Quantum energy of scalar vibrations on a three-dimensional net with coordination 4 and 6 at T = 1/10

The infinite net has sites A, B and C in each cell (r₁,r₂,r₃). The bonds are A–B, A–B(−1,0,0), A–B(−1,−1,0), A–C, A–C(0,0,−1), A–C(0,−1,−1), B–C and their translates, where a bare letter means cell 0. Each site has one displacement u, with mass 1 on A and 4 on B, C. Bonds have energy ½κ(u − u′)², with κ = 1 on every bond. With ħ and Boltzmann's constant 1, bound W, the excess of the quantum over the classical mean energy per mode.

Bounds are rounded outwards (lower ones down, upper ones up), and the gaps between them come from the printed numbers.

W is the mean of g = T(y coth y − 1), y = 5√x, over the eigenvalues x = ω² of D, the matrix of force constants with each row divided by the mass of its site. As a sum of 2Tx/(x + ν²) over Matsubara frequencies ν, g(x) has derivatives of alternating sign. The absolute entries of D map the site weights (6, 1, 1) to (42, 23/4, 23/4), at most 7 times as much, so x ≤ 7.

Site A has six springs to mass 4, so Dᵢᵢ = 6 and (D²)ᵢᵢ = 6² + 6×1/4 = 75/2.
Each of the two sites B and C has one spring to mass 4 and three springs to mass 1, so Dᵢᵢ = 1 and (D²)ᵢᵢ = 1² + 1/16 + 3×1/4 = 29/16.

For k = 0, 1, …, the moments mₖ = ⟨xᵏ⟩ begin 1, 8/3, 329/24, 499/6, 199633/384, 313801/96, 126489977/6144, 199362143/1536. The means of (7 − x)xᵏ begin 13/3, 119/24, 307/24, 7973/128, 47409/128, 14092871/6144.

A Gauss, Radau or Lobatto rule replaces the spectrum by a few weighted nodes with the same moments up to order K, fixing none, one or both ends of x's range as nodes. The others are the roots of a polynomial that is orthogonal under the weight which vanishes at those ends. The rule integrates a Hermite interpolant of g, whose remainder has one sign, so rules with a node at 0 give lower bounds and the others upper bounds.
K = 1: Lobatto gives (13/21) g(0) + (8/21) g(7), so W ≥ 0.465.
   Gauss gives g(8/3), so W ≤ 0.717.
K = 2: Radau gives (475/987) g(0) + (512/987) g(329/64), so W ≥ 0.536.
   Radau gives 0.7400 g(119/104) + (475/1827) g(7) ≈ 0.322 + 0.318, so W ≤ 0.640.
K = 3: Lobatto gives 0.3445 g(0) + 0.4348 g(307/119) + 0.2207 g(7) ≈ 0 + 0.3057 + 0.2699, so W ≥ 0.575.
   Gauss, from the roots of 3800x² − 26848x + 19503, gives 0.6597 g(0.8221) + 0.3403 g(6.243) ≈ 0.2332 + 0.3911, so W ≤ 0.625.
K = 4: Radau, from the roots of 312048x² − 2269568x + 1935001, gives 0.082934 g(0) + 0.58462 g(0.9863) + 0.33245 g(6.287) ≈ 0 + 0.2319 + 0.3835, so W ≥ 0.6154.
   Radau, from the roots of 284272x² − 1903048x + 1338377, gives 0.65137 g(0.79853) + 0.26618 g(5.8959) + 0.08245 g(7) ≈ 0.22597 + 0.29654 + 0.10083, so W ≤ 0.6234.
K = 5: Lobatto, from the roots of x² − 7.1593x + 5.9074, gives 0.06993 g(0) + 0.5946 g(0.9516) + 0.3123 g(6.208) + 0.02317 g(7) ≈ 0 + 0.2306 + 0.3578 + 0.0283, so W ≥ 0.6167.
   Gauss, from the roots of 7702928x³ − 65752448x² + 116496479x − 49927648, gives 0.50433 g(0.64682) + 0.1659997 g(1.591061) + 0.3296749 g(6.298149) ≈ 0.152501 + 0.088094 + 0.380710, so W ≤ 0.6214.

Gaps are relative to the last row's midpoint, W ≈ 0.620, and some odd K are skipped.
K | W ≥ | W ≤ | gap/W
6 | 0.6176 | 0.6205 | 0.47%
7 | 0.6189 | 0.6203 | 0.23%
8 | 0.61985 | 0.62022 | 0.060%
10 | 0.61991 | 0.62003 | 0.019%
12 | 0.619992 | 0.620019 | 0.0044%
14 | 0.6199983 | 0.6200062 | 0.0013%
16 | 0.6200028 | 0.6200052 | 0.00039%
These rules and 16 exact moments took 0.1 s. The Wigner–Kirkwood series begins 20/9 − 8225/432 + 311875/1134 − 89121875/20736 ≈ −4040, with growing terms. At K = 8, knowing only x ≤ 14 gives W ≤ 0.62024, and having no ceiling W ≤ 0.62026, which multiply the gap by 1.1 and 1.1.

Taking diagonal elements on A alone, with moments 1, 6, 75/2, 1883/8, 47331/32, 1190707/128, …, bounds its kinetic energy per coordinate: 0.60489712 ≤ ⟨p²/2m⟩ ≤ 0.60489732, where classically it is 1/20.